Two-mode Rabi model: which of two sectors lies lower

A doublet (σz = ±1, σ₊ = σ₋† = |↑⟩⟨↓|) couples to untruncated oscillators a and b. In units of a's quantum,
H = a†a + b†b + 1.5σz + 0.3(ab + a†b†)(σ₊ + σ₋).
E₁ is the lowest energy among the states that H connects to |0,0,↓⟩ (no quanta in a, none in b), and E₂ the same for |0,1,↓⟩. Enclose E₂ − E₁.

Bounds are rounded outwards (lower ones down, upper ones up), and pivots are rounded down. Gaps come from the printed numbers.

First sector. abσ₊ annihilates |0,0,↓⟩, and a†b†σ₊ and a†b†σ₋ alternately generate |0,0,↓⟩, |1,1,↑⟩, |2,2,↓⟩, |3,3,↑⟩, |4,4,↓⟩, …. In this chain d(n) = ⟨n|H|n⟩ and β(n) = ⟨n−1|H|n⟩², counting sites from 0.
|2j,2j,↓⟩: d(2j) = 2j + 2j − 1.5 = 4j − 1.5, β(2j) = 0.09(2j)².
|2j+1,2j+1,↑⟩: d(2j+1) = (2j+1) + (2j+1) + 1.5 = 4j + 3.5, β(2j+1) = 0.09(2j+1)².
Thus d = −1.5, 3.5, 2.5, 7.5, 6.5, 11.5, 10.5, 15.5, … and β = 0, 0.09, 0.36, 0.81, 1.44, 2.25, 3.24, 4.41, ….

Second sector. abσ₊ annihilates |0,1,↓⟩, and a†b†σ₊ and a†b†σ₋ alternately generate |0,1,↓⟩, |1,2,↑⟩, |2,3,↓⟩, |3,4,↑⟩, |4,5,↓⟩, ….
|2j,2j+1,↓⟩: d(2j) = 2j + (2j+1) − 1.5 = 4j − 0.5, β(2j) = 0.09(2j+1)(2j).
|2j+1,2j+2,↑⟩: d(2j+1) = (2j+1) + (2j+2) + 1.5 = 4j + 4.5, β(2j+1) = 0.09(2j+2)(2j+1).
Thus d = −0.5, 4.5, 3.5, 8.5, 7.5, 12.5, 11.5, 16.5, … and β = 0, 0.18, 0.54, 1.08, 1.8, 2.7, 3.78, 5.04, ….

In the first sector, ψ = (20, −1) has Σψ² = 401 and Σdψ² = −600 + 3.5 = −596.5, and the links subtract 2(20√0.09) ≥ 12, so ⟨H⟩ ≤ (−596.5 − 12)/401 ≤ −1.517. For any weight q > 0, a link can lower the energy by at most qψ(n)² + (β/q)ψ(n−1)², by a completed square. So H ≥ diag R, with R(n) = d(n) − q(n) − β(n+1)/q(n+1) and q(0) = 0. In the second sector, q(2j) = 1.25(2j+1) and q(2j+1) = 1.25(2j+2) give, for n ≥ 1,
R(2j) = 4j − 0.5 − 1.25(2j+1) − 0.072(2j+1) = 1.356j − 1.822,
R(2j+1) = 4j + 4.5 − 1.25(2j+2) − 0.072(2j+2) = 1.356j + 1.856.
Beyond site 3, R(n) ≥ R(4) = 0.89 ≥ x = −0.538, so there the pivots of H − x, eliminated inwards by p(n) = d(n) − x − β(n+1)/p(n+1), are at least q(n). From q(4) = 6.25, rounding down:
p(3): 9.038 − 1.8/6.25 → 8.75
p(2): 4.038 − 1.08/8.75 → 3.914
p(1): 5.038 − 0.54/3.914 → 4.9
p(0): 0.038 − 0.18/4.9 → 0.001
All are positive, so E₂ ≥ −0.538 > −1.517 ≥ E₁.

Conversely, for E₂, ψ = (50, −4, 1) has Σψ² = 2517 and Σdψ² = −1250 + 72 + 3.5 = −1174.5, and the links subtract 2(200√0.18 + 4√0.54) ≥ 175.5, so ⟨H⟩ ≤ (−1174.5 − 175.5)/2517 ≤ −0.536. For E₁, q(2j) = 1.6(2j) and q(2j+1) = 1.6(2j+1) give
R(2j) = 4j − 1.5 − 1.6(2j) − 0.05625(2j+1) = 0.6875j − 1.55625,
R(2j+1) = 4j + 3.5 − 1.6(2j+1) − 0.05625(2j+2) = 0.6875j + 1.7875.
Beyond site 3, R(n) ≥ R(4) = −0.18125 ≥ x = −1.52, and from q(4) = 6.4:
p(3): 9.02 − 1.44/6.4 → 8.795
p(2): 4.02 − 0.81/8.795 → 3.927
p(1): 5.02 − 0.36/3.927 → 4.928
p(0): 0.02 − 0.09/4.928 → 0.001
Hence 0.979 ≤ E₂ − E₁ ≤ −0.536 + 1.52 = 0.984.

With more digits, and the two gaps' sum relative to the splitting of about 0.982:
last site kept | E₁ | E₂ | both gaps/splitting | decided | time
1 | [−1.51835, −1.51793] | [−0.5368, −0.5357] | 0.0015 | yes | 8 ms
2 | [−1.518276, −1.518260] | [−0.536769, −0.536712] | 7.4e-5 | yes | 7 ms
3 | [−1.51826827, −1.51826806] | [−0.5367441, −0.5367430] | 1.3e-6 | yes | 9 ms
So 0.9815239 ≤ E₂ − E₁ ≤ 0.9815253 from the last row, against 1 without the coupling. The last row's upper states have ⟨a†a⟩ ≈ 0.00387, ⟨b†b⟩ ≈ 0.00387 and ⟨σz⟩ ≈ −0.993, against ⟨a†a⟩ ≈ 0.00798, ⟨b†b⟩ ≈ 1.01 and ⟨σz⟩ ≈ −0.985 (uncertified).

With the couplings scaled by λ:
λ | E₂ − E₁
0.25 | [0.998, 0.999]
0.5 | [0.995, 0.996]
0.75 | [0.989, 0.990]
1 | [0.981, 0.982]
1.25 | [0.970, 0.971]
1.5 | [0.956, 0.957]
2 | [0.919, 0.920]